Lehmann's and Ritz's bounds from two functions for a hindered plane rotor

(a) A plane rotor has H = −d²/dθ² + V with V = cos θ + (1/10) cos 2θ, on 2π-periodic functions and in units of its rotational constant. E₀ < E₁ < … are its levels among states odd in θ. Enclose E₀ and E₁ with 2 × 2 matrices.
(b) As in (a), with V = cos θ + (1/2) cos 2θ.
(c) As in (a), with V = cos θ + cos 2θ.

Bounds, including those on roots, are rounded outwards (lower ones down, upper ones up). Percentage gaps come from the rounded numbers as printed.

(a) Writing ψ = f(θ) sin θ turns H into −∇² + V on f, where ∇²f = f″ + 2f′ cot θ, with weight sin²θ, and V gains the constant 1. With c = cos θ ∈ [−1, 1] and the constant 1 included, V = c²/5 + c + 9/10.

Without V, level n is n(n + 2). Since
  V − 1/10 = c²/5 + c + 4/5 = (c + 1)(c/5 + 4/5) ≥ 0
min–max gives E₂ ≥ 8 + 1/10.

Put K = H − 81/10, and take χ₁ = 1 and χ₂ = c. Then Kχ₁ = c²/5 + c − 36/5 and Kχ₂ = c³/5 + c² − 21c/5. Averaging over the normalized measure, ⟨cⁿ⁺²⟩/⟨cⁿ⟩ = (n + 1)/(n + 4) and odd moments vanish, so ⟨c²⟩ = 1/4, ⟨c⁴⟩ = 1/8 and ⟨c⁶⟩ = 5/64. Then
  A₁₁ = (χ₁, Kχ₁) = ⟨c²/5 + c − 36/5⟩ = 1/20 − 36/5 = −143/20
  A₁₂ = (χ₁, Kχ₂) = ⟨c³/5 + c² − 21c/5⟩ = 1/4
  A₂₂ = (χ₂, Kχ₂) = ⟨c⁴/5 + c³ − 21c²/5⟩ = 1/40 − 21/20 = −41/40
  B₁₁ = (Kχ₁, Kχ₁) = ⟨c⁴/25 + 2c³/5 − 47c²/25 − 72c/5 + 1296/25⟩ = 1/200 − 47/100 + 1296/25 = 411/8
  B₁₂ = (Kχ₁, Kχ₂) = ⟨c⁵/25 + 2c⁴/5 − 32c³/25 − 57c²/5 + 756c/25⟩ = 1/20 − 57/20 = −14/5
  B₂₂ = (Kχ₂, Kχ₂) = ⟨c⁶/25 + 2c⁵/5 − 17c⁴/25 − 42c³/5 + 441c²/25⟩ = 1/320 − 17/200 + 441/100 = 277/64
and the overlaps are S = [[1, 0], [0, 1/4]]. A is negative definite, with determinant 5813/800.

Write E = 81/10 − s. Ritz's det(A + sS) = 0 is 200s² − 2250s + 5813 = 0, with roots of at least 7.229875 and 4.020124. Lehmann's det(B + sA) = 0 is 93008s² − 1052230s + 2745823 = 0, with roots of at most 7.230007 and 4.083321. The latter is Ritz's method for 1/K on the vectors Kχ, and gives lower bounds on E₀ and E₁, since K has no third negative level.

So 0.869993 ≤ E₀ ≤ 0.870125 and 4.016679 ≤ E₁ ≤ 4.079876, gaps of 0.0042% and 2.0% of the numerical spacing. The uncertified numerical values are 0.8700141 and 4.0292548.

(b) With c = cos θ ∈ [−1, 1] and the constant 1 included, V = c² + c + 1/2.

Without V, level n is n(n + 2). Since
  V − 1/4 = c² + c + 1/4 = (c + 1/2)² ≥ 0
min–max gives E₂ ≥ 8 + 1/4 = 33/4.

Put K = H − 33/4, and take χ₁ = 1 and χ₂ = c. Then Kχ₁ = c² + c − 31/4 and Kχ₂ = c³ + c² − 19c/4. Averaging over the normalized measure, ⟨cⁿ⁺²⟩/⟨cⁿ⟩ = (n + 1)/(n + 4) and odd moments vanish, so ⟨c²⟩ = 1/4, ⟨c⁴⟩ = 1/8 and ⟨c⁶⟩ = 5/64. Then
  A₁₁ = (χ₁, Kχ₁) = ⟨c² + c − 31/4⟩ = 1/4 − 31/4 = −15/2
  A₁₂ = (χ₁, Kχ₂) = ⟨c³ + c² − 19c/4⟩ = 1/4
  A₂₂ = (χ₂, Kχ₂) = ⟨c⁴ + c³ − 19c²/4⟩ = 1/8 − 19/16 = −17/16
  B₁₁ = (Kχ₁, Kχ₁) = ⟨c⁴ + 2c³ − 29c²/2 − 31c/2 + 961/16⟩ = 1/8 − 29/8 + 961/16 = 905/16
  B₁₂ = (Kχ₁, Kχ₂) = ⟨c⁵ + 2c⁴ − 23c³/2 − 25c²/2 + 589c/16⟩ = 1/4 − 25/8 = −23/8
  B₂₂ = (Kχ₂, Kχ₂) = ⟨c⁶ + 2c⁵ − 17c⁴/2 − 19c³/2 + 361c²/16⟩ = 5/64 − 17/16 + 361/64 = 149/32
and the overlaps are S = [[1, 0], [0, 1/4]]. A is negative definite, with determinant 253/32.

Write E = 33/4 − s. Ritz's det(A + sS) = 0 is 8s² − 94s + 253 = 0, with roots of at least 7.5751 and 4.1748. Lehmann's det(B + sA) = 0 is 4048s² − 47914s + 130613 = 0, with roots of at most 7.5794 and 4.2571.

So 0.6706 ≤ E₀ ≤ 0.6749 and 3.9929 ≤ E₁ ≤ 4.0752, gaps of 0.13% and 2.5% of the numerical spacing. The uncertified numerical values are 0.67105 and 4.01537.

(c) With c = cos θ ∈ [−1, 1] and the constant 1 included, V = 2c² + c.

Without V, level n is n(n + 2). Since
  V + 1/8 = 2c² + c + 1/8 = 2(c + 1/4)² ≥ 0
min–max gives E₂ ≥ 8 − 1/8 = 63/8.

Put K = H − 63/8, and take χ₁ = 1 and χ₂ = c. Then Kχ₁ = 2c² + c − 63/8 and Kχ₂ = 2c³ + c² − 39c/8. Averaging over the normalized measure, ⟨cⁿ⁺²⟩/⟨cⁿ⟩ = (n + 1)/(n + 4) and odd moments vanish, so ⟨c²⟩ = 1/4, ⟨c⁴⟩ = 1/8 and ⟨c⁶⟩ = 5/64. Then
  A₁₁ = (χ₁, Kχ₁) = ⟨2c² + c − 63/8⟩ = 1/2 − 63/8 = −59/8
  A₁₂ = (χ₁, Kχ₂) = ⟨2c³ + c² − 39c/8⟩ = 1/4
  A₂₂ = (χ₂, Kχ₂) = ⟨2c⁴ + c³ − 39c²/8⟩ = 1/4 − 39/32 = −31/32
  B₁₁ = (Kχ₁, Kχ₁) = ⟨4c⁴ + 4c³ − 61c²/2 − 63c/4 + 3969/64⟩ = 1/2 − 61/8 + 3969/64 = 3513/64
  B₁₂ = (Kχ₁, Kχ₂) = ⟨4c⁵ + 4c⁴ − 49c³/2 − 51c²/4 + 2457c/64⟩ = 1/2 − 51/16 = −43/16
  B₂₂ = (Kχ₂, Kχ₂) = ⟨4c⁶ + 4c⁵ − 37c⁴/2 − 39c³/4 + 1521c²/64⟩ = 5/16 − 37/16 + 1521/256 = 1009/256
and the overlaps are S = [[1, 0], [0, 1/4]]. A is negative definite, with determinant 1813/256.

Write E = 63/8 − s. Ritz's det(A + sS) = 0 is 64s² − 720s + 1813 = 0, with roots of at least 7.445 and 3.8049. Lehmann's det(B + sA) = 0 is 116032s² − 1325456s + 3426281 = 0, with roots of at most 7.4705 and 3.9528.

So 0.4045 ≤ E₀ ≤ 0.4300 and 3.9222 ≤ E₁ ≤ 4.0701, gaps of 0.71% and 4.1% of the numerical spacing. The uncertified numerical values are 0.40810 and 3.99059.